Two strictly correlated electrons in a triple dot

In continuous three-dimensional space, the density ρ is a sum of normalized Gaussians ∝ exp(−a|r − R|²) with centres R on the z axis: weight 1 with a = 1 at z = 0, weight 0.5 with a = 4 at z = 4 and weight 0.5 with a = 2 at z = 7. At distance d the two electrons repel with 1/d. V is the least mean repulsion of any plan, a joint distribution of their positions with density ρ.

Bounds on V are rounded outwards (lower ones down, upper ones up). Percentages come from the printed numbers.

Let s be the distance from the z axis. Each electron has ⟨z⟩ = 2.75, a variance of 9.03 in z, and ⟨s²⟩ = 0.688. The mean d² is at most about 4(9.03 + 0.688), which would need a fixed centre of mass. As 1/d is falling and convex in d², V ≥ 0.1603, which misses by 10% of V (in percentages, the best upper bound below stands for V). Independent electrons would repel by 0.510 (uncertified).

Putting them on opposite sides of the axis keeps ρ and maximizes d² = (z − z′)² + (s + s′)², which leaves a transport problem in the half-plane of (z, s). On a mesh, a plan that pairs cells gives an upper bound. A bilinear Kantorovich potential with u(r) + u(r′) ≤ 1/d everywhere gives V ≥ ∫ρu. Both allow for the curvature of 1/d, at most 2/d³, inside the cells, and for the density beyond the mesh.
cells | V ≥ | V ≤ | gap/V | time
18×6 | 0.1704 | 0.1801 | 5.4% | 0.3 s
30×10 | 0.17721 | 0.17929 | 1.2% | 0.5 s
48×16 | 0.17843 | 0.17906 | 0.35% | 3 s
72×24 | 0.178720 | 0.178985 | 0.15% | 28 s
108×36 | 0.178820 | 0.178949 | 0.072% | 330 s

Moving the dots, with their shapes fixed (72×24 cells):
centres | V ≥ | V ≤
0, 1, 1.75 | 0.4462 | 0.4479
0, 2, 3.5 | 0.3101 | 0.3110
0, 6, 10.5 | 0.1237 | 0.1239

The rest is uncertified, from the finest mesh. For an electron at a given z, the table has the density per unit length, the mean number to its left, its partner's mean position and distance, u on and off the axis, and half the Hartree potential on the axis, which an independent partner would give. Only the potentials' slopes are comparable.
z | per length | number to the left | partner's z | distance | u, s = 0 | u, s = 0.7 | ½v_H
−1 | 0.21 | 0.08 | 3.7 | 4.9 | 0.064 | 0.061 | 0.50
0 | 0.56 | 0.50 | 5.7 | 5.9 | 0.103 | 0.101 | 0.66
1 | 0.21 | 0.92 | 7.4 | 6.7 | 0.125 | 0.123 | 0.55
2 | 0.01 | 1.00 | 7.8 | 6.4 | 0.147 | 0.145 | 0.42
3 | 0.01 | 1.00 | 1.0 | 5.4 | 0.172 | 0.163 | 0.48
4 | 0.56 | 1.25 | −0.5 | 4.8 | 0.136 | 0.128 | 0.77
5 | 0.01 | 1.50 | −0.1 | 5.3 | 0.094 | 0.089 | 0.47
6 | 0.05 | 1.51 | 0.03 | 6.2 | 0.063 | 0.061 | 0.45
7 | 0.40 | 1.75 | 0.4 | 6.7 | 0.040 | 0.038 | 0.55

The plan has a correlation coefficient of −0.73 along the axis and −0.84 across it. Its mean d² is 33.81, against the limit of 38.9, and d has mean 5.740 and spread 0.93. With 0.998 electrons below z = 2, both lie on one side of it with probability 0.003; the least possible is 0.002, and independence gives 0.50.